The 3dπ level of C⁵⁺ beside an antiproton at R = 1 bohr

An electron in ℝ³ has H = −½Δ − 6/r_A + 1/r_B in atomic units, with A and B fixed 1 apart. In ξ = r_A+r_B and η = r_B−r_A, 3dπ has axial angular momentum m = 1, no node in ξ and one node in η. We enclose the 3dπ eigenvalue E.

Bounds are rounded outwards (lower ones down, upper ones up). Gaps and percentages come from the printed numbers, unless stated otherwise.

At R = 0 the level is the 3d state of charge 5, at −25/18. At large R, 3dπ becomes A's n = 3 parabolic state with n₁ = 0, n₂ = 1, at −2.

With E = −2p², 2r_Ar_B(H−E) splits into
X = −∂(ξ²−1)∂ + 1/(ξ²−1) + p²(ξ²−1) − 5ξ on ξ > 1 and Y = −∂(1−η²)∂ + 1/(1−η²) + p²(1−η²) − 7η on |η| < 1.
Let α be X's lowest eigenvalue, and β Y's second. Both grow with p, and they cancel at the p of 3dπ. So any p and λ with α ≥ λ ≥ −β prove E ≥ −2p², and the reverse inequalities prove the reverse.

For a lower bound take p = 0.837 and λ = −6.6, and put ν = 5/2p = 2500/837 and x = 1.674(ξ−1). Expand in Laguerre functions, f = √x e^(−x/2) Σ cₖLₖ⁽¹⁾(x), whose squared norms go as the binomials C(k+1,1). X is the diagonal 3.348(k+1) − ν(ν−1) − 5, plus D†D with D = x d/dx + x/2 − 1663/837, minus 0.837/(x+3.348). D†D is a sum of squares that link neighbouring k. The last term is −1/4 plus more squares, since f²x/(x+3.348) is the minimum of (f−d)² + xd²/3.348 over a second series d with coefficients dₖ. Dropping the squares that reach k ≥ 2 can only lower X + 6.6. It leaves a diagonal tail ≥ 5.45 and this form, exact in the proof and rounded here:
−1.236c₀² + 4.223c₁² + (1.487c₀ + 2c₁)² + 0.25(c₀ − d₀)² + 0.5(c₁ − d₁)² + 0.1493(d₀ − d₁)².
Gaussian elimination, here and below on the exact form, gives the pivots 0.399 (d₀), 1.07 (c₀), 0.585 (d₁), 0.343 (c₁). Each negative one counts an eigenvalue under λ, and with no negative pivot, α ≥ −6.6.

On series Σ (2l+1)uₗPₗ⁽¹⁾(η) of associated Legendre functions, Y − 6.6 has the form Σ C(l+1,2)[(2l+1)(l²+l−13.6)uₗ² + 7(l+2)(uₗ−uₗ₊₁)² + 0.700569(l+2)(l+3)(uₗ−uₗ₊₂)²/(2l+3)]. Dropping the squares that reach l ≥ 6 leaves a tail ≥ 28.4 and this symmetric 5×5 band matrix:
l | diagonal | to l+1 | to l+2 | pivot
1 | −12.12 | −21 | −1.681 | −12.1
2 | −2.995 | −84 | −6.005 | 33.4
3 | 242.5 | −210 | −14.01 | 45.8
4 | 1212 | −420 | – | 111
5 | 3140 | – | – | 978
With one negative pivot, β ≥ 6.6 and E ≥ −2(0.837)² ≥ −1.402.

For an upper bound keep every square, but set the coefficients with k ≥ 2 or l ≥ 6 to zero, which can only raise α and β. At p = 0.83, λ = −6.62 and ν = 250/83, X + 6.62 gives
−1.370c₀² + 3.899c₁² + (1.512c₀ + 2c₁)² + 2(0.5120c₁)² + 0.25(c₀ − d₀)² + 0.5(c₁ − d₁)² + 0.1506(d₀ − d₁)² + 0.4518d₁²,
which is about −0.12 at (d₀, c₀, d₁, c₁) = (2, 3, 0, −1), so α < −6.62. Y − 6.62 gives Σ C(l+1,2)[(2l+1)(l²+l−13.62)uₗ² + 7(l+2)(uₗ−uₗ₊₁)² + 0.6889(l+2)(l+3)(uₗ−uₗ₊₂)²/(2l+3)]:
l | diagonal | to l+1 | to l+2 | pivot
1 | −12.21 | −21 | −1.653 | −12.2
2 | −3.395 | −84 | −5.905 | 32.7
3 | 241.4 | −210 | −13.78 | 40.4
4 | 1236 | −420 | – | −13.7
5 | 3916 | – | – | 21971
With 2 negative pivots, β < 6.62 and E < −1.377.

Keeping N Laguerre and L Legendre terms, and tuning p, gives these bounds on E. The spreads are the distances between the two bounds on α, and on β, at the true p.
N | L | α spread | β spread | lower | upper | gap/(−E) | time
0 | 0 | – | – | −5.96 | none | – | 5 ms
2 | 3 | 0.05 | 2 | −1.74 | −1.34 | 29% | 6 ms
2 | 5 | 0.05 | 0.008 | −1.394 | −1.383 | 0.79% | 6 ms
3 | 7 | 0.0006 | 2×10⁻⁶ | −1.38770 | −1.38759 | 0.0079% | 6 ms
4 | 7 | 3×10⁻⁵ | 2×10⁻⁶ | −1.3876466 | −1.3876404 | 0.00045% | 7 ms
5 | 7 | 3×10⁻⁶ | 2×10⁻⁶ | −1.3876441 | −1.3876430 | 7.9×10⁻⁵% | 6 ms
6 | 9 | 5×10⁻⁷ | 1×10⁻¹⁰ | −1.387643343 | −1.387643259 | 6.1×10⁻⁶% | 9 ms
The first row, with no squares, solves 4p + 2.5/p − 6.25/p² = 6.25. With long cuts but one whole group of squares omitted, the bound is −4.52 without 7(1−η) (226% too low), −1.59 without D†D (15% too low), −1.484 without p²(1−η²) (6.9% too low) and −1.409 without the differences of the dₖ (1.5% too low).

Uncertified, the eigenfunctions of X and Y for 3dπ have ⟨ξ⟩ = 3.166, ⟨ξ²⟩ = 11.64, ⟨η⟩ = 0.028 and ⟨η²⟩ = 0.308. So ⟨1/r_A⟩ = 2(3.166 + 0.028)/(11.64 − 0.308) = 0.564, ⟨1/r_B⟩ = 2(3.166 − 0.028)/(11.64 − 0.308) = 0.554. Their unrounded values give ⟨−½Δ⟩ = 1.44 and, by the virial theorem, dE/dR = −0.053.

Going through the components of 3d, cuts that reach a gap of 0.01% before rounding give:
level | ξ, η nodes | p | N | L | E
3dσ | 0, 2 | 0.80 | 3 | 7 | [−1.2826, −1.2824]
3dπ | 0, 1 | 0.83 | 3 | 6 | [−1.3878, −1.3875]
3dδ | 0, 0 | 0.86 | 2 | 5 | [−1.4738, −1.4736]
This proves 3dδ < 3dπ < 3dσ.